Two equal rooms joined by one door

The hard box 0 < x < 10, 0 < y < 11 has a thin hard wall at x = 5, open for 1 < y < 6. Bound the lowest levels of the continuum −∇².

Bounds, including those on the lowest level's shift, are rounded outwards (lower ones down, upper ones up). Gaps and the shift come from the printed numbers.

Without the wall, the first levels are 221π²/12100 = 0.1803 and 521π²/12100 = 0.4250. With the door shut, the first is 146π²/3025 = 0.4764. At energy E, the mode sin qy with q = mπ/11 has κ = √(q² − E), and with unit value at the wall and zero at both ends, its slope drops there by D = 2κ coth 5κ.

Weinstein's method lowers the levels by relaxing ψ = 0 on the wall to the single condition ∫gψ dy = 0. Take g = 1 on (0, 0.75), 6 on (0.75, 1), 12 on (6, 6.25) and 1 on (6.25, 11), so that G = ∫g sin qy dy = [1 + 5 cos(3q/4) − 6 cos(q) + 12 cos(6q) − 11 cos(25q/4) − cos(11q)]/q. At E = 0.284:

m | κ | D | G | G²/D ≤
1 | 0.449926i | −0.7259 | 6.1597 | −52.26
2 | 0.2056 | 0.5319 | −3.514 | 23.22
3 | 0.6709 | 1.345 | 0.544 | 0.23
4 | 1.0105 | 2.021 | 3.216 | 5.12
5 | 1.325 | 2.650 | 3.738 | 5.28
6 | 1.6286 | 3.257 | −1.457 | 0.66
7 | 1.927 | 3.854 | 1.987 | 1.03
8 | 2.222 | 4.444 | 4.275 | 4.12
9 | 2.5145 | 5.029 | 1.592 | 0.51
10 | 2.806 | 5.612 | −1.611 | 0.47

The later terms add at most 11.33, for a total of at most −0.29. A negative total means that the constraint removes the one level below E, so λ₁ ≥ 0.284. From above, let ψ solve −∇²ψ = Eψ in each room. Across the door it is piecewise linear, with 0 at the ends and 3 at 1.5, 6 at 3.5 and 4 at 5.5. Its transform is F = [−6 sin(q) + 9/2 sin(3q/2) + 5/2 sin(7q/2) + 7 sin(11q/2) − 8 sin(6q)]/q². At E = 0.301:

m | κ | D | F | F²D ≤
1 | 0.46844i | −0.9110 | 16.717 | −254.5
2 | 0.1590 | 0.4809 | 14.359 | 99.2
3 | 0.6581 | 1.320 | 0.567 | 0.5
4 | 1.002 | 2.004 | −5.531 | 61.4
5 | 1.3184 | 2.637 | −1.764 | 8.3
6 | 1.6234 | 3.247 | 0.625 | 1.3
7 | 1.9224 | 3.845 | −1.465 | 8.3
8 | 2.218 | 4.436 | −2.0315 | 18.4
9 | 2.511 | 5.022 | −0.061 | 0.1
10 | 2.803 | 5.606 | 0.096 | 0.1

The later terms add at most 53.1, for a total of at most −3.8. This has the sign of ∫|∇ψ|² − Eψ², so λ₁ ≤ 0.301. With several functions of each kind the sums become matrices, whose negative eigenvalues count the levels. The first row below starts afresh, with a constant g on each piece of wall and a single hat function in each door, and later rows subdivide these, most finely near the wall's tips. Levels that the first row already fixes to within 0.05% are left out.

functions g, ψ | λ₁ | λ₃ | λ₅ | λ₁'s gap/shift | time
2, 1 | 0.256 to 0.323 | 0.606 to 0.642 | 0.87 to 1.11 | 37% | 0.1 s
7, 5 | 0.2906 to 0.2980 | 0.6176 to 0.6253 | 0.999 to 1.037 | 4.1% | 0.1 s
14, 11 | 0.2928 to 0.2944 | 0.6208 to 0.6221 | 1.010 to 1.016 | 0.88% | 0.2 s
29, 23 | 0.29345 to 0.29363 | 0.6213 to 0.6216 | 1.012 to 1.013 | 0.099% | 0.4 s

The shift of λ₁ from the shut room is 0.1827 to 0.1830, and the table divides by the first. This shift is also the splitting from the lowest odd state, since that ignores the door.